Raising a lower bound a few operators at a time: the out-of-plane π electrons of the anion C=C([CH2-])C#CO

The anion C₅H₅O⁻ (SMILES C=C([CH2-])C#CO, with its heavy atoms numbered from the left). Bond lengths in Å: C1–C2, C2–C3 1.38; C4–C5 1.20. We keep 6 electrons in 5 delocalized RHF/6-31G orbitals, named by their main parts, and freeze the other 38. Filled in the mean field: 1 = p(C1) + p(C2) + p(C3) + p(C4) + p(C5), 2 = p(C1) + p(C2) + p(C3) − p(C4) − p(C5), 3 = p(C1) − p(C3). Empty: 4 = p(C1) − p(C2) + p(C3) − p(C4) + p(C5), 5 = p(C1) − p(C2) + p(C3) + p(C4) − p(C5).

Let a_p and b_p remove an up and a down electron from orbital p, and E_pq = a_p†a_q + b_p†b_q. Then H = Σ h_pq E_pq + ½ Σ (pq|rs) (E_pq E_rs − δ_qr E_ps) is defined by these rounded integrals, with h_pq = h_qp and (pq|rs) = (qp|rs) = (rs|pq). Any others are set to zero. That can drop small repulsion integrals, apart from their mean field, which we add to h. With that and the rounding, this H is only a model of the active space. Energies are in millihartree.
h11 = −1616, h22 = −1497, h33 = −1292, h44 = −1219, h55 = −1147, h12 = −71, h14 = 146, h15 = −1, h24 = 13, h25 = 134, h45 = −62
(11|11) = 374, (11|22) = 307, (11|33) = 225, (11|44) = 342, (11|55) = 362, (22|22) = 311, (22|33) = 286, (22|44) = 310, (22|55) = 333, (33|33) = 361, (33|44) = 263, (33|55) = 272, (44|44) = 339, (44|55) = 354, (55|55) = 403
(12|12) = 98, (13|13) = 22, (14|14) = 72, (15|15) = 59, (23|23) = 75, (24|24) = 56, (25|25) = 63, (34|34) = 57, (35|35) = 33, (45|45) = 123
(11|12) = −53, (11|14) = −37, (11|15) = 11, (11|24) = −35, (11|25) = −37, (11|45) = −60, (22|12) = 15, (22|14) = −15, (22|15) = −15, (22|24) = −11, (22|25) = −27, (22|45) = 18, (33|12) = 75, (33|14) = −5, (33|15) = 8, (33|24) = 54, (33|45) = 83, (44|12) = −23, (44|14) = −19, (44|15) = −2, (44|24) = −23, (44|25) = −21, (44|45) = −26, (55|12) = 2, (55|14) = −56, (55|15) = −5, (55|24) = −25, (55|25) = −64
(12|14) = −24, (12|15) = −14, (12|24) = 36, (12|25) = −28, (12|45) = 104, (13|23) = 41, (13|34) = 34, (13|35) = 25, (14|15) = −28, (14|24) = −14, (14|25) = 60, (14|45) = −16, (15|24) = 40, (15|25) = −2, (15|45) = −24, (23|34) = 63, (23|35) = 47, (24|25) = 5, (24|45) = 34, (25|45) = −25, (34|35) = 43

E₀ is the lowest energy of this finite-basis H for 6 electrons with total spin 0. ⟨H⟩ is linear in the moments γ_pq = ⟨E_pq⟩ and Γ(pq|rs) = ⟨E_pq E_rs⟩ − δ_qr γ_ps, the spin-free one- and two-electron reduced density matrices (RDMs). As H is real, we can take the state to be real, with γ_pq = γ_qp and Γ(pq|rs) = Γ(rs|pq) = Γ(qp|sr). Minimizing ⟨H⟩ over all values of the moments that meet a chosen set of necessary conditions is a semidefinite program, and gives a lower bound (the variational 2-RDM method, or bootstrap).

Our operators are the excitations E_pq, the triplet excitations M_pq = √6 b_p†a_q, the singlet pairs S_pq = b_q a_p + b_p a_q, the triplet pairs T_pq = √6 a_q a_p, the hole pairs S† and T†, and c_p = √2 a_p and c†. The square roots only clear fractions. Averaging a state over all directions of its spin leaves γ and Γ unchanged, so we always do so, for trial states too. Then γ and Γ determine the averages of our operators' products. Normal ordering gives
⟨M_pq†M_rs⟩ = 3δ_pr γ_qs − Γ(qp|rs) − 2Γ(qs|rp)
⟨S_pq†S_rs⟩ = Γ(pr|qs) + Γ(ps|qr)
⟨T_pq†T_rs⟩ = Γ(pr|qs) − Γ(ps|qr)
For holes, add 2δ_pq w_rs + 2δ_rs w_pq − δ_ps w_rq − δ_rq w_ps to each Γ(pq|rs), where w = δ − γ.

The N-representability conditions that we impose are:
- Sum rules, two for the number of electrons and one for the total spin: Σ γ_pp = 6, Σ_r Γ(pq|rr) = 5γ_pq and Σ_r Γ(pr|rq) = −γ_pq.
- Box bounds: 0 ≤ γ_pp ≤ 2, 0 ≤ Γ(pp|qq) ≤ 4, and any other γ is within ±1 and Γ within ±2.
- ⟨A†A⟩ ≥ 0 for each single operator A above.
- The square O†O has ⟨O†O⟩ ≥ 0 for every real combination O of the operators in a chosen basis, so that their moment matrix ⟨A†B⟩ is positive semidefinite. It has a block for each type of operator, and the constant 1 counts as type E. Complete blocks give the P (S, T), Q (S†, T†) and G (E, M) conditions.

This H is small enough to diagonalize, so we do that first. To make a trial state, we take the main kets of the exact lowest state, and optimize and round their amplitudes. This trial state, which we don't normalize, gives an upper bound. In its kets, pq creates the singlet pair a_p†b_q† + a_q†b_p†, and pp creates a_p†b_p†.
ψ = 500|11 22 33⟩ − 54|11 22 44⟩ − 38|11 33 44⟩ − 37|22 33 44⟩ − 32|11 22 45⟩ − 28|11 33 55⟩ − 26|22 33 55⟩ + 23|12 33 45⟩ + 16|22 33 45⟩ − 15|11 22 55⟩ − 14|12 33 44⟩ − 11|11 24 33⟩ − 9|14 25 33⟩ − 7|11 25 33⟩ + 7|33 44 55⟩ + 5|22 44 55⟩ + 4|11 44 55⟩ + 4|12 44 55⟩ + 3|11 24 55⟩
Its energy is U ≈ −4925.418, and its correlation energy, counted from its first ket, is 43. The orbitals hold 1.97, 1.97, 1.96, 0.07 and 0.04 electrons, each rounded separately. By the gap we mean U minus the lower bound, and by a gain or loss a rise or fall of the lower bound. We also solve with complete blocks beforehand, and use that bound and E₀ to judge our progress and decide when to stop.

We start with these operators in the basis:
Complete blocks: E
The bound is then −4983.3.

At each step we look for single operators or small groups that would rule out the current minimizer, and shortlist them, mainly by cheap estimates that use ψ. We try each candidate by solving again, and keep the one that raises the bound most per operator. Those that we show or work through are picked afterwards: the winner, and a sample that favours large gains and violations. Choices are made before rounding, and ties or very near ties are broken arbitrarily. Gains, losses and computed bounds follow from the rounded gaps, so a very small gain or loss shows as zero. Moments, matrix entries, weights and other diagnostics are each rounded from unrounded values, so they can disagree in the last digits, or show as zero when small. Numbers are computed in floating point unless they are called proved. Proved bounds are rounded outwards, and the windows between them come from the printed numbers, as do percentages. By the minimizer we mean the optimal moments, taken near their analytic centre if they aren't unique.

The dual solution is a certificate: it writes ⟨H⟩ as the bound plus nonnegative terms, such as weighted squares. A term's slack is its value in ψ, so the slacks add up to the gap and show where the bound, or ψ, falls short. In a tight certificate, an operator's square can therefore have a large weight only if the operator nearly annihilates ψ. A certificate's split into squares isn't unique, so squares that we quote in different places can come from different splits.

Step 1. The gap is 57.9. We try 22 candidates, and show 11.
(a) The minimizer has Γ(34|34) = −0.47 (−0.21 in ψ; coefficient 57 in ⟨H⟩, counting every term with this moment), Γ(15|15) = −0.35 (−0.10 in ψ; coefficient 59 in ⟨H⟩), Γ(14|14) = −0.31 (−0.14 in ψ; coefficient 72 in ⟨H⟩), Γ(11|11) = 1.89, Γ(13|13) = −0.04, Γ(33|33) = 1.78, Γ(35|35) = −0.25, Γ(44|44) = 0, Γ(45|45) = −0.01 and Γ(55|55) = 0. For O = S44 + 0.7 S55 + 0.3 S11 + 0.3 S33,
⟨O†O⟩ = 2Γ(44|44) + 0.98Γ(55|55) + 0.18Γ(11|11) + 0.18Γ(33|33) + 2.8Γ(45|45) + 1.2Γ(14|14) + 1.2Γ(34|34) + 0.84Γ(15|15) + 0.84Γ(35|35) + 0.36Γ(13|13) = 0.66 (diagonal) − 1.48 (cross terms) = −0.82, against 0.32 in ψ.
Adding S11, S33, S44 and S55 gains 13.0.
(b) The minimizer has Γ(33|33) = 1.78 (1.96 in ψ) and Γ(34|35) = −0.33 (−0.12 in ψ; coefficient 86 in ⟨H⟩). For A = S33†, B = S45† and C = S44†,
⟨A†A⟩ = 4 − 4γ33 + 2Γ(33|33) = 0
⟨A†B⟩ = 2Γ(34|35) = −0.66, ⟨B†B⟩ = 2 − γ44 − γ55 + Γ(44|55) + Γ(45|54) = 1.78
⟨A†C⟩ = 2Γ(34|34) = −0.95, ⟨B†C⟩ = −2γ45 + 2Γ(44|45) = −0.08, ⟨C†C⟩ = 4 − 4γ44 + 2Γ(44|44) = 3.48
So O = A + 0.3B + 0.2C has ⟨O†O⟩ = −0.49, against 0.094 in ψ.
Adding S33†, S44† and S45† gains 8.6.
Gains from other candidates: M15, M24, M42 and M51 → 12.8; M34, M35 and M43 → 9.5; M34, M35, M43 and M53 → 12.6; M34, M43 and M53 → 7.2; S11, S33 and S44 → 6.8; S12 and S45 → 4.4; S33, S44 and S45 → 9.7; S22†, S33†, S44† and S55† → 11.5; T14†, T15† and T24† → 4.6.
We keep S11, S33, S44 and S55. To see why S44 and S33 go together, note that S44|11 22 44⟩ = S33|11 22 33⟩. These kets have amplitudes −54 and 500 in ψ, so they cancel in S44 + 0.11 S33. Its square averages to 0.051 in ψ, against 0.095 for S44 alone. The new certificate has S33 in the square of S44 + 0.83 S55 + 0.17 S11 + 0.11 S33, with weight 34, and its cross terms with S33 supply 15 of the coefficient 57 of Γ(34|34) in ⟨H⟩.

Step 2. The gap is 44.9. We try 22 candidates, and show 10.
Slack in each block or other part of the certificate, leaving out any that rounds to zero: single operators 2.8, E 39.2, S 2.9.
(a) The minimizer has Γ(34|35) = −0.45 (−0.12 in ψ; coefficient 86 in ⟨H⟩), Γ(45|54) = −0.08 (0.02 in ψ; coefficient 123 in ⟨H⟩), Γ(33|33) = 1.80 and Γ(44|55) = 0.08. For O = S45 + 0.2 S33,
⟨O†O⟩ = [Γ(44|55) + Γ(45|54)] + 0.08Γ(33|33) + 0.8Γ(34|35) = 0.00 + 0.14 − 0.36 = −0.22, against 0.10 in ψ.
Adding S45 gains 6.7.
(b) The minimizer has Γ(25|25) = −0.30 (−0.11 in ψ; coefficient 63 in ⟨H⟩), Γ(24|24) = −0.28 (−0.15 in ψ; coefficient 56 in ⟨H⟩), Γ(22|22) = 1.89, Γ(44|44) = 0.04, Γ(45|45) = 0.015 and Γ(55|55) = 0.016. For O = S55 + 0.6 S44 + 0.2 S22,
⟨O†O⟩ = 2Γ(55|55) + 0.72Γ(44|44) + 0.08Γ(22|22) + 2.4Γ(45|45) + 0.8Γ(25|25) + 0.48Γ(24|24) = 0.032 + 0.029 + 0.151 + 0.036 − 0.240 − 0.134 = −0.126, against 0.11 in ψ.
Adding S22 gains 6.2.
(c) The minimizer has Γ(15|15) = −0.173 (−0.10 in ψ; coefficient 59 in ⟨H⟩), Γ(25|55) = 0.0139 (0.002 in ψ; coefficient −128 in ⟨H⟩), Γ(11|11) = 1.92, Γ(12|15) = 0.003, Γ(22|55) = 0.12, Γ(25|52) = 0.00 and Γ(55|55) = 0.0155. For O = S55 − 0.2 S25 + 0.1 S11,
⟨O†O⟩ = 2Γ(55|55) + 0.04[Γ(22|55) + Γ(25|52)] + 0.02Γ(11|11) − 0.8Γ(25|55) + 0.4Γ(15|15) − 0.08Γ(12|15) = 0.0310 + 0.0048 + 0.0384 − 0.0111 − 0.0692 − 0.0002 = −0.0063, against 0.025 in ψ.
Adding S25 gains 0.4.
Gains from other candidates: M35 and M43 → 2.5; S24 → 1.0; S11†, S33† and S45† → 3.3; S12†, S33† and S45† → 8.4; S12† and S45† → 4.3; T14† and T25† → 2.2; T15† and T24† → 1.7.
We keep S45. Note that S45|11 22 45⟩ = S33|11 22 33⟩. These kets have amplitudes −32 and 500 in ψ, so they cancel in S45 + 0.064 S33. Its square averages to 0.028 in ψ, against 0.043 for S45 alone. The new certificate has S45 in the square of S45 + 0.13 S33 + 0.1 S44 − 0.05 S55 + …, with weight 59, and its cross terms with S45 supply 31 of the coefficient 86 of Γ(34|35) in ⟨H⟩.

Step 3. The gap is 38.2. We try 22 candidates, and show 10.
(a) The minimizer has Γ(25|25) = −0.30 (−0.11 in ψ; coefficient 63 in ⟨H⟩), Γ(24|24) = −0.30 (−0.15 in ψ; coefficient 56 in ⟨H⟩), Γ(15|15) = −0.18 (−0.10 in ψ; coefficient 59 in ⟨H⟩), Γ(11|11) = 1.91, Γ(12|12) = 0.00, Γ(14|14) = −0.21, Γ(22|22) = 1.89, Γ(44|44) = 0.06, Γ(45|45) = 0.029 and Γ(55|55) = 0.019. For O = S55 + 0.6 S44 + 0.2 S11 + 0.2 S22,
⟨O†O⟩ = 2Γ(55|55) + 0.72Γ(44|44) + 0.08Γ(11|11) + 0.08Γ(22|22) + 2.4Γ(45|45) + 0.8Γ(15|15) + 0.8Γ(25|25) + 0.48Γ(14|14) + 0.48Γ(24|24) + 0.16Γ(12|12) = 0.385 (diagonal) − 0.559 (cross terms) = −0.174, against 0.12 in ψ.
Adding S22 gains 5.8.
(b) The minimizer has Γ(22|22) = 1.886 (1.95 in ψ), γ22 = 1.943 and γ55 = 0.08. For O = S22† + 0.2 S55†,
⟨O†O⟩ = [4 − 4γ22 + 2Γ(22|22)] + 0.04[4 − 4γ55 + 2Γ(55|55)] + 0.8Γ(25|25) = 0.000 + 0.149 − 0.240 = −0.091, against 0.10 in ψ.
Adding S22† and S55† gains 1.3.
Gains from other candidates: M14, M25 and M52 → 4.3; S12 → 5.6; S15 → 0.4; S24 → 1.3; S12† and S45† → 4.0; S22†, S33† and S44† → 1.9; S22†, S44† and S55† → 2.7; T14† and T25† → 1.9.
We keep S22. The new certificate has S22 in the square of S55 + 0.93 S44 + 0.18 S45 + 0.17 S22 + …, with weight 30, and its cross terms with S22 supply 19 of the coefficient 56 of Γ(24|24) in ⟨H⟩.

In tables, O combines the new operators, and perhaps some already in the basis, so that its square has a negative average at the minimizer.

Step 4. The gap is 32.4. We try 22 candidates, and show 9.
Slack by part: single operators 1.2, E 27.7, S 3.5.
Terms with most slack, taking at most one from each block: the square of E34 + 0.83 E35 + 0.73 E32 + 0.7 E23 + … with weight 72 has 7; the square of S45 − 0.13 S55 + 0.12 S33 − 0.07 S11 + … with weight 53 has 2.5.
The off-diagonal moments that lower the minimizer's energy most, relative to ψ, are Γ(14|25) = −0.30 (−0.16 in ψ; coefficient 120 in ⟨H⟩), Γ(15|24) = −0.22 (−0.05 in ψ; coefficient 80 in ⟨H⟩) and Γ(34|35) = −0.25 (−0.12 in ψ; coefficient 86 in ⟨H⟩).
add | O | ⟨O†O⟩ | in ψ | gain
M14, M25, M41 | M25 + 0.9 M14 − 0.2 M41 | −0.31 | 0.11 | 2.8
M24, M33, M51 | M24 − 0.8 M33 − 0.1 M51 | −0.31 | 0.046 | 1.6
S12 | S45 + 0.3 S12 + 0.1 S33 | −0.13 | 0.083 | 6.7
S14 | S44 − 0.3 S14 + 0.14 S33 + 0.1 S11 + 0.1 S22 | −0.020 | 0.028 | 0.9
S24 | S44 − 0.6 S24 + 0.1 S11 + 0.1 S33 | −0.055 | 0.045 | 2.2
S12†, S33†, S45† | S12† + 0.6 S33† + 0.4 S45† | −0.37 | 0.10 | 5.9
S12†, S45† | S12† + 0.3 S45† | −0.14 | 0.073 | 5.2
T14†, T15†, T25† | T14† + 0.8 T25† − 0.7 T15† | −0.14 | 0.030 | 2.3
T14†, T25† | T14† + T25† | −0.088 | 0.0082 | 1.5
We keep S12. Note that S45|12 33 45⟩ = −2 S12|11 22 33⟩ and S45|14 25 33⟩ = S12|11 22 33⟩. In ψ, |12 33 45⟩, |14 25 33⟩ and |11 22 33⟩ have amplitudes 23, −9 and 500, so they cancel in S45 + 0.11 S12. Its square averages to 0.020 in ψ, against 0.043 for S45 alone. The new certificate has S12 in the square of S45 + 0.17 S12 − 0.12 S44 + 0.09 S33 + …, with weight 81, and its cross terms with S12 supply 27 of the coefficient 120 of Γ(14|25) in ⟨H⟩.

Step 5. The gap is 25.74. We try 22 candidates.
As a check, we then solve for each operator not yet in block S, with these gains: S13 → 0.00; S14 → 1.28; S15 → 0.61; S23 → 0.00; S24 → 3.18; S25 → 2.18; S34 → 0.00; S35 → 0.00.
The best of these is also the best of our candidates. We keep S24. Since S24 takes an electron from the nearly empty orbital 4, it nearly annihilates ψ, and its square averages to only 0.047 there. The new certificate has S24 in the square of S55 + 0.91 S45 + 0.9 S44 − 0.62 S24 + 0.19 S22 + …, with weight 26, and its cross terms with S24 supply −12 of the coefficient −22 of Γ(22|24) in ⟨H⟩.

Step 6. The gap is 22.56. We try 22 candidates, and show 8.
Slack by part: single operators 2.2, E 16.8, S 3.6.
Terms with most slack: the square of E34 + 0.76 E23 + 0.71 E35 + 0.57 E32 + … with weight 82 has 6; the square of S45 + 0.82 S55 + 0.77 S44 − 0.55 S24 + … with weight 32 has 2.4.
(a) The minimizer has γ44 = 0.12 (0.07 in ψ) and γ55 = 0.08 (0.04 in ψ). For A = T15† and B = T24†,
⟨A†A⟩ = 6 − 3γ11 − 3γ55 + Γ(11|55) − Γ(15|51) = 0.01
⟨A†B⟩ = Γ(12|54) − Γ(14|52) = −0.055, ⟨B†B⟩ = 6 − 3γ22 − 3γ44 + Γ(22|44) − Γ(24|42) = 0.02
So O = A + 0.9B has ⟨O†O⟩ = −0.073, against 0.014 in ψ.
Adding T15† and T24† gains 1.14.
(b) The minimizer has Γ(23|23) = −0.063 (0.02 in ψ; coefficient 75 in ⟨H⟩), Γ(22|22) = 1.922 (1.952 in ψ), γ22 = 1.957, γ33 = 1.89, γ44 = 0.12, Γ(24|24) = −0.21, Γ(33|33) = 1.89, Γ(34|34) = −0.27 and Γ(44|44) = 0.08. For O = S22† + 0.6 S33† + 0.2 S44†,
⟨O†O⟩ = [4 − 4γ22 + 2Γ(22|22)] + 0.36[4 − 4γ33 + 2Γ(33|33)] + 0.04[4 − 4γ44 + 2Γ(44|44)] + 2.4Γ(23|23) + 0.8Γ(24|24) + 0.48Γ(34|34) = 0.02 + 0.08 + 0.15 − 0.15 − 0.17 − 0.13 = −0.20, against 0.046 in ψ.
Adding S22†, S33† and S44† gains 0.50.
(c) The minimizer has Γ(44|55) = 0.121 (0.02 in ψ), Γ(45|45) = 0.050 (0.021 in ψ; coefficient 123 in ⟨H⟩), γ55 = 0.075 and Γ(45|54) = −0.02. For O = M45 + 0.6 M54,
⟨O†O⟩ = [3γ55 − 2Γ(44|55) − Γ(45|54)] + 0.36[3γ44 − 2Γ(44|55) − Γ(45|54)] − 3.6Γ(45|45) = 0.003 + 0.050 − 0.180 = −0.127, against 0.016 in ψ.
Adding M45 and M54 gains 2.13.
Gains from other candidates: M14, M15 and M33 → 0.44; S14 → 0.99; S13† and S34† → 0.49; T14† and T15† → 0.64; T14† and T25† → 1.08.
We keep M45 and M54. Since M54 takes an electron from the nearly empty orbital 4, it nearly annihilates ψ, and its square averages to only 0.14 there. The new certificate has M54 in the square of M45 + 0.4 M54, with weight 31.

Step 7. The gap is 20.43. We try 25 candidates, and show 12.
(a) The minimizer has Γ(44|55) = 0.11 (0.02 in ψ) and Γ(11|44) = 0.22 (0.10 in ψ). For A = M45, B = M14 and C = M54,
⟨A†A⟩ = 3γ55 − 2Γ(44|55) − Γ(45|54) = 0.03
⟨A†B⟩ = −3Γ(14|54) = −0.023, ⟨B†B⟩ = 3γ44 − 2Γ(11|44) − Γ(14|41) = 0.07
⟨A†C⟩ = −3Γ(45|45) = −0.087, ⟨B†C⟩ = −Γ(14|45) − 2Γ(15|44) = −0.10, ⟨C†C⟩ = 3γ44 − 2Γ(44|55) − Γ(45|54) = 0.22
So O = A + 0.8B + 0.7C has ⟨O†O⟩ = −0.088, against 0.054 in ψ.
Adding M14 gains 0.63.
(b) The minimizer has Γ(44|55) = 0.109 (0.02 in ψ), Γ(14|52) = 0.044 (0.020 in ψ; coefficient 120 in ⟨H⟩), γ22 = 1.959, γ55 = 0.076, Γ(11|22) = 3.880, Γ(12|21) = −1.936, Γ(12|54) = 0.000 and Γ(45|54) = −0.026. For O = M45 + 0.9 M12,
⟨O†O⟩ = [3γ55 − 2Γ(44|55) − Γ(45|54)] + 0.81[3γ22 − 2Γ(11|22) − Γ(12|21)] − 1.8[Γ(12|54) + 2Γ(14|52)] = 0.036 + 0.043 − 0.158 = −0.079, against 0.067 in ψ.
Adding M12 gains 1.94.
(c) The minimizer has γ44 = 0.14 (0.07 in ψ) and Γ(11|45) = 0.09 (0.03 in ψ; coefficient −120 in ⟨H⟩). For A = T14†, B = T15† and C = T24†,
⟨A†A⟩ = 6 − 3γ11 − 3γ44 + Γ(11|44) − Γ(14|41) = 0
⟨A†B⟩ = −3γ45 + Γ(11|45) − Γ(14|51) = 0.020, ⟨B†B⟩ = 6 − 3γ11 − 3γ55 + Γ(11|55) − Γ(15|51) = 0.00
⟨A†C⟩ = −3γ12 + Γ(12|44) − Γ(14|42) = 0.04, ⟨B†C⟩ = Γ(12|54) − Γ(14|52) = −0.04, ⟨C†C⟩ = 6 − 3γ22 − 3γ44 + Γ(22|44) − Γ(24|42) = 0.03
So O = A − B − 0.9C has ⟨O†O⟩ = −0.16, against 0.007 in ψ.
Adding T14†, T15† and T24† gains 1.23.
Gains from other candidates: M14 and M15 → 1.45; M14, M15 and M44 → 1.58; M14, M24 and M44 → 1.38; M15 → 1.09; M21 → 0.94; M25 → 0.08; S14 → 1.46; S25 → 0.21; S13† and S34† → 0.72.
We keep M12. The new certificate has M12 in the square of M45 + 0.51 M12 + 0.41 M54, with weight 35.

Step 8. The gap is 18.49. We try 23 candidates, and show 9.
Off the diagonal, the energy is lowered most by Γ(12|33) = −0.04 (0.03 in ψ; coefficient 150 in ⟨H⟩), Γ(11|45) = 0.09 (0.03 in ψ; coefficient −120 in ⟨H⟩) and Γ(15|15) = −0.21 (−0.10 in ψ; coefficient 59 in ⟨H⟩).
add | O | ⟨O†O⟩ | in ψ | gain
M14 | M45 + 0.8 M14 + 0.6 M54 | −0.035 | 0.049 | 0.34
M15, M25, M33 | M33 − 0.8 M15 − 0.8 M25 | −0.38 | 0.038 | 1.82
M21 | M12 + M45 + 0.9 M21 + 0.5 M54 | −0.14 | 0.030 | 1.04
M33 | M33 + 0.8 M45 + 0.4 M54 | −0.13 | 0.008 | 0.52
S14 | S44 + 0.9 S45 − 0.8 S14 + 0.3 S33 + 0.12 S22 | −0.045 | 0.13 | 1.09
S15 | S55 − 0.5 S15 + 0.1 S11 + 0.1 S22 | −0.018 | 0.026 | 0.51
S11†, S12† | S12† + 0.9 S11† | −0.12 | 0.020 | 0.58
T14†, T15†, T24† | T14† − T15† − 0.8 T24† | −0.15 | 0.007 | 0.86
T14†, T25† | T14† + 0.6 T25† | −0.042 | 0.0057 | 0.55
We keep S14.

Step 9. The gap is 17.40. We try 23 candidates, and show 8.
(a) The minimizer has γ44 = 0.13 (0.07 in ψ) and γ55 = 0.07 (0.04 in ψ). For A = T14†, B = T15† and C = T25†,
⟨A†A⟩ = 6 − 3γ11 − 3γ44 + Γ(11|44) − Γ(14|41) = 0
⟨A†B⟩ = −3γ45 + Γ(11|45) − Γ(14|51) = 0.036, ⟨B†B⟩ = 6 − 3γ11 − 3γ55 + Γ(11|55) − Γ(15|51) = 0.02
⟨A†C⟩ = Γ(12|45) − Γ(15|42) = −0.06, ⟨B†C⟩ = −3γ12 + Γ(12|55) − Γ(15|52) = 0.03, ⟨C†C⟩ = 6 − 3γ22 − 3γ55 + Γ(22|55) − Γ(25|52) = 0.07
So O = A − 0.7B + 0.6C has ⟨O†O⟩ = −0.11, against 0.022 in ψ.
Adding T14†, T15† and T25† gains 1.36.
(b) The minimizer has Γ(11|12) = −0.035 (0.00 in ψ; coefficient −106 in ⟨H⟩), γ11 = 1.965, γ12 = 0.002, γ22 = 1.952, Γ(11|11) = 1.939, Γ(11|22) = 3.845 and Γ(12|21) = −1.912. For O = M11 − M12,
⟨O†O⟩ = [3γ11 − 3Γ(11|11)] + [3γ22 − 2Γ(11|22) − Γ(12|21)] − 2[3γ12 − 3Γ(11|12)] = 0.078 + 0.078 − 0.222 = −0.066, against 0.038 in ψ.
Adding M11 gains 1.24.
Gains from other candidates: M25 → 0.49; M25 and M33 → 1.06; M33 → 0.45; S25 → 0.83; S11† and S12† → 0.36; T14†, T15† and T24† → 1.17.
We keep M11.

Step 10. The gap is 16.16. We try 22 candidates, and show 6.
add | O | ⟨O†O⟩ | in ψ | gain
M21 | M12 + 0.9 M21 − 0.8 M11 | −0.17 | 0.012 | 0.72
M25 | M45 + 0.9 M25 + 0.5 M12 + 0.4 M54 | −0.046 | 0.039 | 0.55
M33 | M33 + 0.7 M45 + 0.4 M54 | −0.080 | 0.0072 | 0.22
S25 | S55 − 0.5 S25 − 0.3 S14 + 0.1 S11 + 0.1 S22 | −0.023 | 0.028 | 0.53
T14†, T15†, T25† | T14† + 0.7 T25† − 0.3 T15† | −0.063 | 0.0060 | 0.48
T14†, T25† | T14† + 0.7 T25† | −0.050 | 0.0047 | 0.17
We keep M21. The new certificate has M21 in the square of M45 + 0.6 M12 + 0.41 M54 + 0.2 M21 + …, with weight 32.

Step 11. The gap is 15.44. We try 22 candidates, and show 7.
Terms with most slack: the square of E34 + 0.79 E23 + 0.69 E35 + 0.58 E32 + … with weight 76 has 5.6; the square of S45 + 0.87 S44 + 0.85 S55 − 0.45 S24 + … with weight 34 has 1.9.
add | O | ⟨O†O⟩ | in ψ | gain
M22 | M45 + 0.5 M12 + 0.4 M54 − 0.3 M11 + 0.3 M22 | −0.011 | 0.019 | 0.07
M24 | M24 + 0.8 M45 + 0.4 M54 | −0.13 | 0.061 | 0.62
M24, M33 | M24 − M33 | −0.23 | 0.062 | 0.69
M55 | M45 + 0.5 M54 + 0.4 M12 − 0.4 M55 − 0.3 M11 | −0.0070 | 0.025 | 0.06
S25 | S55 − 0.6 S25 − 0.3 S14 + 0.1 S11 + 0.1 S22 | −0.035 | 0.031 | 0.74
S12†, S45† | S12† + 0.1 S45† | −0.025 | 0.0032 | 0.25
T14†, T25† | T14† + 0.6 T25† | −0.037 | 0.0057 | 0.27
We keep S25.

Step 12. The gap is 14.70. We try 36 candidates, and show 7.
Slack by part: single operators 0.9, E 11.0, M 0.5, S 2.3.
Gains from some candidates: M15 and M25 → 0.68; M24, M33 and M42 → 0.56; S15 → 0.20; S11† and S55† → 0.14; S12† and S45† → 0.22; S22† and S55† → 0.02; T14† and T25† → 0.36.
A larger group can help where its members can't. So when progress is slow, we may also add many of a block's operators at once, and repeatedly drop those that the certificate needs least. Of the groups along the way that are small enough for one step (never over 14) and keep over 15% of the gain that the pruning starts with, we take the one that gains most per operator. Blocks that are hardly violated or lack fewer than four operators are left out. A dash means that the operators added gain too little to be worth pruning, or that pruning left no such group.
block | lowest eigenvalue if complete | missing operators | gain from all | group left by pruning | its gain | per operator
M | −0.22 | 20 | 3.92 | M14, M15, M24, M25, M41, M42, M51, M52 | 2.57 | 0.32
S | −0.010 | 5 | 0.27 | – | – | –
S† | −0.14 | 15 | 11.60 | S11†, S12†, S22†, S23†, S24†, S25†, S33†, S34†, S35†, S44†, S45†, S55† | 8.17 | 0.68
T† | −0.030 | 10 | 0.93 | T14†, T25† | 0.36 | 0.18
We keep S11†, S12†, S22†, S23†, S24†, S25†, S33†, S34†, S35†, S44†, S45† and S55†.

At step 10 we also tried adding many operators at once and pruning them, but got no better small group. With 27 operators added, the bound is −4931.95 and the gap is 6.53. We stop here to keep the program small.

Gains from completing one block: M → 3.52; S → 0.17; S† → 3.43; T → 0.00; T† → 0.28.
Completing every block, which gives all of P, Q and G, would leave a gap of 1.594. Adding the T1 and T2 conditions as well, ⟨O†O + OO†⟩ ≥ 0 for every cubic O, would leave 0.172.

To see which of the first 11 choices still matter, we take each out of the final basis in turn:
operators | gain when added | loss if removed now
S11, S33, S44, S55 | 13.0 | 2.78
S45 | 6.7 | 1.97
S22 | 5.8 | 0.89
S12 | 6.7 | 0.37
S24 | 3.18 | 0.09
M45, M54 | 2.13 | 1.70
M12 | 1.94 | 3.29
S14 | 1.09 | 0.47
M11 | 1.24 | 0.59
M21 | 0.72 | 1.67
S25 | 0.74 | 0.26

The sum-of-squares certificate for the conditions that we chose, rounded to rational numbers and verified in exact arithmetic, proves E₀ ≥ −4931.96. These are some of its main squares:
weight | operator | slack
151 | E14 + 0.67 E25 − 0.19 E12 − 0.18 E15 + … | 0.9
143 | E15 + 0.51 E24 − 0.2 E45 − 0.62 + … | 0.9
134 | E45 + 0.64 E12 + 0.63 E21 + 0.39 E33 + … | 0.5
103 | S12† − 0.29 S11† + 0.24 S33† + 0.17 S45† + … | 0.1
41 | S33† + 0.59 S22† + 0.49 S24† + 0.45 S25† + … | 0.4
30 | S11† + 0.74 S22† − 0.41 S24† − 0.25 S25† + … | 0.4
Note that S12†|12 33 45⟩ = −2 S45†|11 22 33⟩ and S12†|14 25 33⟩ = S45†|11 22 33⟩. In ψ, |12 33 45⟩, |14 25 33⟩ and |11 22 33⟩ have amplitudes 23, −9 and 500, so they cancel in S12† + 0.11 S45†. Its square averages to 0.0030 in ψ, against 0.026 for S12† alone.

With the trial state, we have proved −4931.96 ≤ E₀ ≤ −4925.41, a window of 6.55, or 15% of ψ's correlation energy. Our earlier diagonalization gave E₀ ≈ −4925.59, so the lower bound is off by 6.37 and the upper by 0.18.